Three lower bounds compared for a quartic single well

(a) A particle on the line has H = −d²/dx² + V with V = 2x⁴ + 2x³ + 4x² − x (ħ²/2m = 1). E₀ is its lowest energy. Bound E₀ by a solvable potential, by a factorization and by Temple's inequality.
(b) As in (a), with V = 2x⁴ + 2x³ + 9x² − x.

Bounds are rounded outwards (lower ones down, upper ones up), and energy variances are rounded up. Gaps, percentages and ratios of misses come from the rounded numbers as printed.

(a) The harmonic potential V₀ = 169x²/36 − 169x/540 has levels eₙ = (13/6)(2n + 1) − 169/32400. Since
  V − V₀ + 9/40 = 2x⁴ + 2x³ − 25x²/36 − 371x/540 + 9/40 = 2(x² + x/2 − 1/3)² + (5/36)(x − 11/150)² + 329/162000 ≥ 0
min–max gives E₀ ≥ 70031/32400 − 9/40 = 62741/32400.

For real W(x), integrating ‖ψ′ + Wψ‖² by parts gives H = A†A + U, with A = d/dx + W and U = V + W′ − W². As A†A ≥ 0, E₀ ≥ inf U, and a number lies under U if the difference can be written with no negative term. With W = bx² + ax, U = (2 − b²)x⁴ + (2 − 2ab)x³ + (4 − a²)x² + (2b − 1)x + a, and inf U is largest near a = 2.17 and b = 0.532. For W = x²/2 + 13x/6,
  W′ = x + 13/6 and W² = x⁴/4 + 13x³/6 + 169x²/36
  U = 7x⁴/4 − x³/6 − 25x²/36 + 13/6
  U − 397/192 = 7x⁴/4 − x³/6 − 25x²/36 + 19/192 = (x − 1/2)²[(19/12)(x + 1/2)² + x²/6] + x²/18 ≥ 0
so E₀ ≥ 397/192 > 2.067.

Let E₁ be the next level. The harmonic potential V₀ = 49x²/9 has levels eₙ = (7/3)(2n + 1). Since
  V − V₀ + 1/2 = 2x⁴ + 2x³ − 13x²/9 − x + 1/2 = 2(x² + x/2 − 1/2)² + x²/18 ≥ 0
min–max gives E₁ ≥ 7 − 1/2 = 13/2. If E₁ ≥ ρ, then (H − E₀)(H − ρ) ≥ 0, so a state of mean energy η < ρ and variance σ² gives Temple's bounds η − σ²/(ρ − η) ≤ E₀ ≤ η.

For ψ = φ = e^(−5x²/4), (H − 2)ψ = (2x⁴ + 2x³ − 9x²/4 − x + 1/2)φ. Averaging over the normalized φ², x is Gaussian with mean 0 and variance 1/5, so ⟨x⟩ = 0, ⟨x²⟩ = 1/5, ⟨x³⟩ = 0, ⟨x⁴⟩ = 3/25, ⟨x⁵⟩ = 0, ⟨x⁶⟩ = 3/25, ⟨x⁷⟩ = 0 and ⟨x⁸⟩ = 21/125. Then
  (ψ, (H − 2)ψ) = ⟨2x⁴ + 2x³ − 9x²/4 − x + 1/2⟩ = 6/25 − 9/20 + 1/2 = 29/100
  ‖(H − 2)ψ‖² = ⟨4x⁸ + 8x⁷ − 5x⁶ − 13x⁵ + 49x⁴/16 + 13x³/2 − 5x²/4 − x + 1/4⟩ = 84/125 − 3/5 + 147/400 − 1/4 + 1/4 = 879/2000
so η = 2 + 29/100 and σ² = 879/2000 − (29/100)² = 1777/5000. Thus E₀ ≥ 229/100 − (1777/5000)/(13/2 − 229/100) = 18571/8420 > 2.205.

So 2.205 ≤ E₀ ≤ 2.290, a gap of 3.6% of the zero-point energy (2.33). Numerically (uncertified) E₀ ≈ 2.2737. On the same scale the lower bounds 1.936, 2.067 and 2.205 miss it by 14%, 8.9% and 2.9%, and the upper by 0.70%. Here Temple's inequality comes 0.2067/0.0687 ≈ 3.0 times closer than the factorization.

(b) The harmonic potential V₀ = 9x² − 18x/25 has levels eₙ = 3(2n + 1) − 9/625. Since
  V − V₀ + 1/25 = 2x⁴ + 2x³ − 7x/25 + 1/25 = (x − 1/5)²[2(x + 7/10)² + 3/200] + (9/200)(x + 1/15)² ≥ 0
min–max gives E₀ ≥ 1866/625 − 1/25 = 1841/625.

With W = kx² + bx + a, U = (2 − k²)x⁴ + (2 − 2bk)x³ + (−2ak − b² + 9)x² + (−2ab + 2k − 1)x + b − a², and inf U is largest near a = −0.0570, b = 3.11 and k = 0.324. For W = 3x²/8 + 25x/8 − 1/20,
  W′ = 3x/4 + 25/8 and W² = 9x⁴/64 + 75x³/32 + 3113x²/320 − 5x/16 + 1/400
  U = 119x⁴/64 − 11x³/32 − 233x²/320 + x/16 + 1249/400
  U − 91/30 = (x − 1/2)²[(119/64)(x + 97/238)² + 7813/609280] + (1/1024)(x + 27/10)² + 5/3072 ≥ 0
so E₀ ≥ 91/30 > 3.0333.

The harmonic potential V₀ = 169x²/16 has levels eₙ = (13/4)(2n + 1). Since
  V − V₀ + 5/8 = 2x⁴ + 2x³ − 25x²/16 − x + 5/8 = 2(x² + x/2 − 11/20)² + (1/8)(x + 2/5)² + x²/80 ≥ 0
min–max gives E₁ ≥ 39/4 − 5/8 = 73/8.

For ψ = φ = e^(−5x²/3), (H − 3)ψ = (2x⁴ + 2x³ − 19x²/9 − x + 1/3)φ. Averaging over the normalized φ², x is Gaussian with mean 0 and variance 3/20, so ⟨x⟩ = 0, ⟨x²⟩ = 3/20, ⟨x³⟩ = 0, ⟨x⁴⟩ = 27/400, ⟨x⁵⟩ = 0, ⟨x⁶⟩ = 81/1600, ⟨x⁷⟩ = 0 and ⟨x⁸⟩ = 1701/32000. Then
  (ψ, (H − 3)ψ) = ⟨2x⁴ + 2x³ − 19x²/9 − x + 1/3⟩ = 27/200 − 19/60 + 1/3 = 91/600
  ‖(H − 3)ψ‖² = ⟨4x⁸ + 8x⁷ − 40x⁶/9 − 112x⁵/9 + 145x⁴/81 + 50x³/9 − 11x²/27 − 2x/3 + 1/9⟩ = 1701/8000 − 9/40 + 29/240 − 11/180 + 1/9 = 3803/24000
so η = 3 + 91/600 = 1891/600 and σ² = 3803/24000 − (91/600)² < 0.136. Thus E₀ ≥ 1891/600 − 0.136/(73/8 − 1891/600) > 3.1288.

So 3.1288 ≤ E₀ ≤ 3.1517, a gap of 0.72% of the zero-point energy (3.17). Numerically (uncertified) E₀ ≈ 3.14566. On the same scale the lower bounds 2.9456, 3.0333 and 3.1288 miss it by 6.3%, 3.5% and 0.53%, and the upper by 0.19%. Here Temple's inequality comes 0.11236/0.01686 ≈ 6.7 times closer than the factorization.